Quantum bond vibrations in a C₁₄H₈²⁻ skeleton with one four-membered ring, one five-membered ring and two six-membered rings

In a Su–Schrieffer–Heeger model without Coulomb terms, 16 π electrons in all, each of spin ½, move on 14 carbon atoms, bonded along 1–2–3–4–5–6–7–1, 2–6, 3–14–13–12–11–4, 5–8–9–10–11. The one-electron matrix h has −t on each of the 17 bonds, and each t is the coordinate of its own untruncated oscillator, with the potential (t − 1)²/κ and the quantum ω. In units of an unstrained bond's hopping, κ = 0.4 and ω = 0.2. Enclose the ground energy E, counted from the free oscillators' zero-point energy.

Bounds are rounded outwards (lower ones down, upper ones up), and both terms of a bond's energy are rounded so as to lower it. The tables' gaps come from the printed numbers.

At t = 1, det(x + h) = x²(x − 1)(x + 1)(x − 2)(x⁴ − 8x² − x + 11)(x⁵ + 2x⁴ − 4x³ − 7x² + 3x + 4). The occupied Hückel levels are −2.599, −2.000, −1.695, −1.227, −1.000, −0.902, 0, 0, which give −18.846. A Lewis structure that doubles 1–7, 2–6, 3–14, 4–11, 5–8, 9–10, at t = 1.4, gives E ≤ −6·2.4 = −14.4.

At any geometry the electrons' energy is at least −tr|X| + 2μ, with X = h − μ, and tr|X| ≤ tr(A + XA⁻¹X)/2 for every matrix A > 0. That is quadratic in the t's, so H lies above a set of softened harmonic oscillators. For μ = 0 and a diagonal A, each atom adds −A/2. A bond gains −ct², with c the mean of 1/A on its two atoms, and its ground energy is −c/(1 − κc) + (ω/2)(√(1 − κc) − 1).
A = 2, as in McClelland's bound, gives E ≥ −14·1 − 17(0.625 + 0.0106) = −24.8052. Better, take A = 1.8 on the eight atoms with two bonds and 2.2 on the six atoms with three bonds:
five bonds of type 2–2: c = 5/9, 1 − κc = 7/9, energy −0.7143 − 0.0119
six bonds of type 2–3: c = 50/99, 1 − κc = 79/99, energy −0.633 − 0.0107
six bonds of type 3–3: c = 5/11, 1 − κc = 9/11, energy −0.5556 − 0.0096
So E ≥ −(8·1.8 + 6·2.2)/2 − 5·0.7262 − 6·0.6437 − 6·0.5652 = −24.6844.

From above, relaxing the bonds to t = 1 + κp, with p the bond order, moves the levels to −3.14, −2.43, −2.12, −1.50, −1.25, −1.11, −0.07, 0.04, at an elastic cost of 2.159. From the unrounded levels, that determinant gives E ≤ −20.999, and mixing in states with one phonon and one electron–hole pair gives E ≤ −21.077 (20 ms). The unrounded levels' HOMO–LUMO gap goes from 0.729 to 0.892. The tables give upper minus lower bound relative to the upper bound's gain over Hückel, here 2.231. The choice A = |X|, with μ at the Fermi level, makes the inequality exact at one geometry. At the relaxed one its diagonal is 1.47, 1.79, 1.96, 1.91, 1.96, 1.79, 1.47, 1.61, 1.70, 1.60, 1.98, 1.60, 1.70, 1.61. The first two rows are worked above, and each later bound is a separate certificate with a full matrix A.
A | E ≥ | gap
a number | −24.8052 | 167%
by number of bonds | −24.6844 | 162%
|X| with every t ≈ 1.22 | −21.421 | 15%
|X| at the relaxed geometry | −21.340 | 12%
optimized (20 ms) | −21.326 | 11%

At the relaxed geometry the comparison potential touches the true one and is convex, so for classical nuclei that geometry is the global minimum (to 10⁻⁶ in energy). The optimized A leaves frequencies of 0.63 to 0.91 times ω. Against the determinant it loses 0.327, 3.5% of that in the potential's minimum and 96.5% in zero-point energy, while the phonon admixture gains 0.078. Uncertified:
bonds | Hückel p | relaxed t | mean t in the lower bound
1–2, 6–7 | 0.38 | 1.14 | 1.15
1–7 | 0.69 | 1.29 | 1.28
2–3, 5–6 | 0.53 | 1.22 | 1.21
2–6 | 0.46 | 1.18 | 1.18
3–4, 4–5 | 0.50 | 1.20 | 1.20
3–14, 5–8 | 0.58 | 1.23 | 1.22
4–11 | 0.54 | 1.22 | 1.21
8–9, 13–14 | 0.66 | 1.26 | 1.26
9–10, 12–13 | 0.68 | 1.27 | 1.27
10–11, 11–12 | 0.55 | 1.22 | 1.22

one change | range of relaxed t | E ≥, relaxed A | E ≥, optimized A | E ≤ | gap
ω = 0.03 | as above | −21.051 | −21.050 | −21.012 | 1.8%
ω = 0.3 | as above | −21.510 | −21.481 | −21.110 | 16%
ω = 0.5 | as above | −21.849 | −21.778 | −21.168 | 26%
ω = 1 | as above | −22.699 | −22.469 | −21.279 | 49%
κ = 0.1 | 1.04 to 1.07 | −19.476 | −19.474 | −19.406 | 12%
κ = 0.2 | 1.07 to 1.14 | −20.100 | −20.096 | −19.964 | 12%
κ = 0.3 | 1.11 to 1.22 | −20.721 | −20.713 | −20.521 | 11%
κ = 1.2 | 1.33 to 2.00 | unstable | −26.178 | −25.521 | 9.8%
κ = 1.5 | 1.35 to 2.32 | unstable | −28.005 | −27.198 | 9.7%